A one-dimensional cluster ABCD with contact forces

The real line holds one particle A of mass 3, one particle B of mass 1, one particle C of mass 5 and a fixed centre D. H = Σpᵢ²/2mᵢ + Σgᵢⱼδ(xᵢ − xⱼ) over six pairs (ħ = 1), where g(AB) = −2, g(AC) = −2, g(AD) = −4, g(BC) = −3, g(BD) = 1 and g(CD) = −2. Is ABCD stable, and where is the bottom E of its spectrum?

Decimal bounds, including those on the margin of stability, are rounded outwards (lower ones down, upper ones up). Percentages come from the printed bounds.

A pair of reduced mass μ has the cusp exp(−κ|x|), with κ = −μg: κ(AB) = 2 × 3/4 = 3/2, κ(AC) = 2 × 15/8 = 15/4, κ(AD) = 4 × 3 = 12, κ(BC) = 3 × 5/6 = 5/2, κ(BD) = −1 × 1 = −1 and κ(CD) = 2 × 5 = 10. So AB is bound at −½ × 3/2 × 2 = −3/2, AC is bound at −½ × 15/4 × 2 = −15/4, AD is bound at −½ × 12 × 4 = −24, BC is bound at −½ × 5/2 × 3 = −15/4 and CD is bound at −½ × 10 × 2 = −10.

Share each particle's kinetic energy equally among its attractive pairs (three for A, two for B, three for C), which then have reduced masses μ(AB) = 18/11, μ(AC) = 45/8, μ(AD) = 9, μ(BC) = 30/17 and μ(CD) = 15. Dropping the BD repulsion leaves E ≥ −Σμg²/2 = −93099/748 ≥ −124.4640.

Barta: E is at least the least Hψ/ψ of any positive ψ. The product ψ of the six cusps cancels every δ, and decays in each gap at the rate a = Σκ of the pairs spanning it. With vᵢ = −∂ᵢ ln ψ/mᵢ, the twelve orderings up to reflection have
ordering | a | v | Hψ/ψ = −Σ½mv² | probability, rounded to sum to 1
ABCD | 69/4, 69/4, 21 | −23/4, 0, −3/4, 0 | −51 | 0.0224
ABDC | 69/4, 69/4, 65/4 | −23/4, 0, 0, 13/4 | −76 | 0.0289
ACBD | 69/4, 26, 21 | −23/4, −7/4, 5, 0 | −279/4 | 0.0148
ACDB | 69/4, 26, 3 | −23/4, −7/4, 0, 3 | −247/4 | 0.1039
ADBC | 69/4, 57/4, 65/4 | −23/4, 0, −2, 13/4 | −78 | 0.0350
ADCB | 69/4, 57/4, 3 | −23/4, 0, 9/4, 3 | −267/4 | 0.1896
BACD | 3, 69/4, 21 | −3, −19/4, −3/4, 0 | −159/4 | 0.1286
BADC | 3, 69/4, 65/4 | −3, −19/4, 0, 13/4 | −259/4 | 0.1662
BCAD | 3, 57/4, 21 | −3, −9/4, −9/4, 0 | −99/4 | 0.1557
BDAC | 3, 26, 65/4 | −3, 0, 13/4, 13/4 | −187/4 | 0.1103
CABD | 65/4, 26, 21 | −13/4, −13/4, 5, 0 | −219/4 | 0.0158
CBAD | 65/4, 57/4, 21 | −13/4, 2, −9/4, 0 | −36 | 0.0288
The least value, in ADBC, proves E ≥ −78. The probabilities go as 1/Πa, and averaging with their unrounded values gives E ≤ −52.9588.

The v need not be a gradient. Squaring ∂ᵢ + mᵢvᵢ proves E ≥ −max Σ½mv² whenever the separation speeds of two neighbours, before and after their exchange, add up to at least −2g: 4 for AB, 4 for AC, 8 for AD, 6 for BC, −2 for BD and 4 for CD. The centre D keeps v = 0. The optimum rounds to this, with v reversed and negated in mirror images.
ordering | v | Σ½mv²
ABCD | −5.8, −0.91, −1.27, 0 | 54.9063
ABDC | −4.93, 0.23, 0, 2.73 | 55.11605
ACBD | −4.99, −1.58, 4.78, 0 | 55.01535
ACDB | −5.45, −1.61, 0, 2.78 | 54.8982
ADBC | −4.58, 0, −1.77, 2.96 | 54.93505
ADCB | −4.76, 0, 2.39, 3.66 | 54.96445
BACD | −4.35, −5.24, −1.3, 0 | 54.87265
BADC | −3.39, −4.55, 0, 2.7 | 55.0248
BCAD | −4.93, −3.3, −3.24, 0 | 55.12385
BDAC | −3.05, 0, 3.45, 3.61 | 55.08525
CABD | −3.46, −2.87, 5.05, 0 | 55.0356
CBAD | −3.87, 0.5, −3.42, 0 | 55.11185
In ADCB, for instance, AD has 4.76 + 3.24 = 8 with DACB, DC has 2.39 + 1.61 = 4 with ACDB and CB has 1.27 + 4.73 = 6 with ADBC. Hence E ≥ −55.12385.

For an upper bound, let the rate in a gap depend freely on the two groups that it separates: a = 15.9 for A–BCD, 3.4 for B–ACD, 16.1 for C–ABD, 24 for D–ABC, 17.2 for AB–CD, 26.5 for AC–BD and 15.5 for AD–BC.
ordering | probability | v | Σ½mv² | contacts Σga
ABCD | 0.0248 | −5.3, −1.3, −1.36, 0 | 47.60 | −31.8 − 51.6 − 48 = −131.4
ABDC | 0.0370 | −5.3, −1.3, 0, 3.22 | 68.90 | −31.8 + 17.2 − 32.2 = −46.8
ACBD | 0.0161 | −5.3, −2.12, 2.5, 0 | 56.50 | −31.8 − 79.5 + 24 = −87.3
ACDB | 0.1137 | −5.3, −2.12, 0, 3.4 | 59.15 | −31.8 − 53 + 3.4 = −81.4
ADBC | 0.0410 | −5.3, 0, −0.6, 3.22 | 68.24 | −63.6 + 15.5 − 48.3 = −96.4
ADCB | 0.1943 | −5.3, 0, 2.42, 3.4 | 62.56 | −63.6 − 31 − 10.2 = −104.8
BACD | 0.1160 | −3.4, −4.6, −1.36, 0 | 42.14 | −6.8 − 34.4 − 48 = −89.2
BADC | 0.1730 | −3.4, −4.6, 0, 3.22 | 63.44 | −6.8 − 68.8 − 32.2 = −107.8
BCAD | 0.1287 | −3.4, −2.42, −17/6, 0 | 32.46 | −10.2 − 31 − 96 = −137.2
BDAC | 0.1123 | −3.4, 0, 52/15, 3.22 | 49.73 | 3.4 − 106 − 32.2 = −134.8
CABD | 0.0159 | −3.22, −52/15, 2.5, 0 | 47.07 | −32.2 − 53 + 24 = −61.2
CBAD | 0.0272 | −3.22, 0.6, −17/6, 0 | 38.14 | −48.3 − 31 − 96 = −175.3
The unrounded entries give E ≤ −53.7713, and sums of 3, 8 and 24 such functions give −53.8878, −54.1468 and −54.2893 (1.1 s).

Against E ≤ −54.2893, relative gaps are 129% for shared kinetic energy, 44% for Barta and 1.3% for the unrounded v, whose bound is −54.9967 (30 ms). Dropping the BD repulsion lowers that to −58.050. Uncertified, the optimum's multipliers (and the trial state) give probability 0.199 (0.196) to ADCB, 0.192 (0.182) to BADC and 0.127 (0.121) to ACDB, the trial state's three likeliest orderings, while ⟨δ⟩ is 3.03 (2.92) for AB, 8.66 (8.33) for AC, 13.59 (13.49) for AD, 3.25 (3.16) for BC, 2.70 (2.79) for BD and 12.60 (12.72) for CD.

The same bound on the fragments gives thresholds of at least −48.0402 for B + ACD, −111/4 for AD + BC, at least −24.6810 for C + ABD, at least −12.5184 for A + BCD, at least −11.8516 for D + ABC, −23/2 for AB + CD and −15/4 for AC + BD. So ABCD is stable, by at least 6.2491, or about 12% of |E|.